Forces and potentials from energy bounds for ¹A₁, ³B₂ and ¹B₂ in LiH₂³⁺ (isosceles triangle with apex angle 120°, R = 0.8 bohr)

Two electrons move in the continuum around fixed nuclei: H(1) and H(2) are each a distance R from Li, at an angle of 120°, where R = 0.8. In atomic units Ĥ = h₁ + h₂ + 1/r₁₂, with h = −∇²/2 − 1/r_H(1) − 3/r_Li − 1/r_H(2). Energies omit the nuclear repulsion, 2·3/0.8 + 1/1.386 ≈ 8.222. The point group is C2v, with H(1) at (0, 0.69, −0.24), Li at (0, 0, 0.16) and H(2) at (0, −0.69, −0.24). In each of the sectors ¹A₁ (totally symmetric), ³B₂ (transforming like y) and ¹B₂, the levels are E₀ ≤ E₁ ≤ …, with each multiplet counted once. What does an enclosure of E₀ prove about the exact state?

Bounds are rounded outwards (lower ones and ρ down, upper ones up), and the factor 2λ + 2c − s is rounded up. Relative widths come from the printed numbers.

Certified lower bounds on the levels of h include −6.996 (1a₁), −3.206 (1b₂), −2.897 (2a₁), −2.343 (3a₁), −1.429 (2b₂) and −1.370 (3b₂). Their sums bound the levels of Ĥ, as the repulsion is positive. Bazley's projection, 1/r₁₂ ≥ (Q r₁₂ Q)⁻¹ with Q spanned by the pairs of 43 orbitals, restores part of it:

sector | some low configurations without repulsion | Bazley's E₀ ≥ | Bazley's E₁ ≥
¹A₁ | (1a₁)² −13.992, 1a₁ 2a₁ −9.893, 1a₁ 3a₁ −9.339 | −12.307 | −8.901
³B₂ | 1a₁ 1b₂ −10.202, 1a₁ 2b₂ −8.425, 1a₁ 3b₂ −8.366 | −9.323 | −7.943
¹B₂ | 1a₁ 1b₂ −10.202, 1a₁ 2b₂ −8.425, 1a₁ 3b₂ −8.366 | −9.156 | −7.926

A normalized ψ of K correlated Gaussians has λ = ⟨Ĥ⟩ and r = (Ĥ − λ)ψ. Even with half its kinetic energy, h is certified to stay above −11.8. So with T the electrons' kinetic energy and any s > 0, Ĥ + c ≥ (T + s)/2 for c = 23.6 + s/2. Given ρ ≤ E₁ and μ ≥ ⟨r|(Ĥ + c)⁻¹|r⟩, the weighted Temple inequality bounds λ − E₀ by ε = μ(ρ + c)/(ρ − λ). Where Bazley's bound on E₀ is closer, ε is the distance to that. The part χ of ψ orthogonal to the exact state lies above ρ and has ⟨χ|Ĥ − E₀|χ⟩ ≤ ε, so ‖χ‖² ≤ b = ε/(ρ − λ) and ⟨χ|T|χ⟩ ≤ τ = 2ε + (2λ + 2c − s)b. By hydrogen's inequality ⟨χ|1/r|χ⟩ ≤ ‖χ‖‖∇χ‖, its 1/r₁₂ is at most √(bτ), and its Σ1/r over both electrons twice that. For an operator A ≥ 0, √⟨A⟩ obeys the triangle inequality, so the exact mean lies between the two values (√⟨ψ|A|ψ⟩ ± √⟨χ|A|χ⟩)², once the larger is divided by 1 − b. Each step is rounded outwards, with μ covering the rounding of λ, and each ± has one more unit in its last digit for the rounding of the root before it.

¹A₁ has ρ = −8.901, s = 5 and c = 26.1. Some smaller bases give:

K | λ | μ | ε | b | τ | √(T in ψ) ± √τ | exact T
32 | −12.20734 | 0.000705 | 0.00367 | 0.00111 | 0.0327 | 2.805 ± 0.182 | [6.8, 9.0]
64 | −12.207597 | 5.84×10⁻⁵ | 0.000304 | 9.20×10⁻⁵ | 0.00271 | 2.8051 ± 0.0522 | [7.57, 8.17]
128 | −12.2076163 | 6.30×10⁻⁶ | 0.0000328 | 9.92×10⁻⁶ | 0.000292 | 2.8051 ± 0.0172 | [7.77, 7.97]

At K = 256 (86 s), λ = −12.20761827 and μ = 9.15×10⁻⁷. Rounding up, ε = 0.00000476, b = 0.00000476/3.30661827 = 1.44×10⁻⁶, τ = 2·0.00000476 + 22.79·1.44×10⁻⁶ = 4.24×10⁻⁵ and √(bτ) = 7.82×10⁻⁶.

A | mean in ψ | its root ± √(bound in χ) | exact mean | relative width
T | 7.868641 | 2.80511 ± 0.00653 | [7.832, 7.906] | 0.94%
1/r₁₂ | 1.651762 | 1.28521 ± 0.00281 | [1.644, 1.659] | 0.91%
Σ1/r_H(1) | 2.551619 | 1.59738 ± 0.00397 | [2.538, 2.565] | 1.1%
Σ1/r_Li | 5.541595 | 2.35406 ± 0.00397 | [5.522, 5.561] | 0.70%

³B₂ has ρ = −7.943, s = 5 and c = 26.1. Some smaller bases give:

K | λ | μ | ε | b | τ | √(T in ψ) ± √τ | exact T
32 | −9.3115 | 0.00130 | 0.0115 | 0.00841 | 0.264 | 2.592 ± 0.515 | [4.3, 9.8]
64 | −9.31209 | 0.000115 | 0.00153 | 0.00112 | 0.0351 | 2.592 ± 0.189 | [5.7, 7.8]
128 | −9.312134 | 1.62×10⁻⁵ | 0.000215 | 0.000158 | 0.00495 | 2.5916 ± 0.0705 | [6.35, 7.09]

At K = 256 (78 s), λ = −9.3121392 and μ = 2.66×10⁻⁶. Rounding up, ε = 0.0000353, b = 0.0000353/1.3691392 = 2.58×10⁻⁵, τ = 2·0.0000353 + 28.58·2.58×10⁻⁵ = 0.000808 and √(bτ) = 0.000145.

A | mean in ψ | its root ± √(bound in χ) | exact mean | relative width
T | 6.71645 | 2.5916 ± 0.0286 | [6.56, 6.87] | 4.6%
1/r₁₂ | 0.84997 | 0.9219 ± 0.0122 | [0.827, 0.873] | 5.4%
Σ1/r_H(1) | 2.47387 | 1.5729 ± 0.0172 | [2.42, 2.53] | 4.4%
Σ1/r_Li | 3.97694 | 1.9942 ± 0.0172 | [3.90, 4.05] | 3.8%

¹B₂ has ρ = −7.926, s = 5 and c = 26.1. Some smaller bases give:

K | λ | μ | ε | b | τ | √(T in ψ) ± √τ | exact T
32 | −9.1155 | 0.00152 | 0.0233 | 0.0196 | 0.615 | 2.583 ± 0.786 | [3.2, 11.6]
64 | −9.11616 | 0.000168 | 0.00257 | 0.00216 | 0.0678 | 2.584 ± 0.262 | [5.3, 8.2]
128 | −9.116220 | 2.22×10⁻⁵ | 0.000339 | 0.000285 | 0.00894 | 2.5835 ± 0.0947 | [6.19, 7.18]

At K = 256 (88 s), λ = −9.1162269 and μ = 3.50×10⁻⁶. Rounding up, ε = 0.0000535, b = 0.0000535/1.1902269 = 4.50×10⁻⁵, τ = 2·0.0000535 + 28.97·4.50×10⁻⁵ = 0.00142 and √(bτ) = 0.000253.

A | mean in ψ | its root ± √(bound in χ) | exact mean | relative width
T | 6.67449 | 2.5835 ± 0.0378 | [6.48, 6.88] | 6.0%
1/r₁₂ | 0.97658 | 0.9882 ± 0.0161 | [0.944, 1.009] | 6.7%
Σ1/r_H(1) | 2.38720 | 1.5451 ± 0.0226 | [2.31, 2.46] | 6.3%
Σ1/r_Li | 3.99763 | 1.9994 ± 0.0226 | [3.90, 4.09] | 4.8%

The total energy E is E₀ ∈ [λ − ε, λ] plus the centres' own [8.2216, 8.2217]. The virial theorem gives the force on a uniform stretch, −R dE/dR = E + ⟨T⟩:

state | E | E + ⟨T⟩ | dE/dR | the frame tends to
¹A₁ | [−3.9861, −3.9859] | [3.8459, 3.9201] | [−4.901, −4.807] | expand
³B₂ | [−1.0906, −1.0904] | [5.4694, 5.7796] | [−7.23, −6.83] | expand
¹B₂ | [−0.8947, −0.8945] | [5.5853, 5.9855] | [−7.49, −6.98] | expand

The exact means are ordered (with overlapping ones in braces) as follows.
T: {¹B₂, ³B₂} < ¹A₁
1/r₁₂: ³B₂ < ¹B₂ < ¹A₁
Σ1/r_H(1): {¹B₂, ³B₂} < ¹A₁
Σ1/r_Li: {³B₂, ¹B₂} < ¹A₁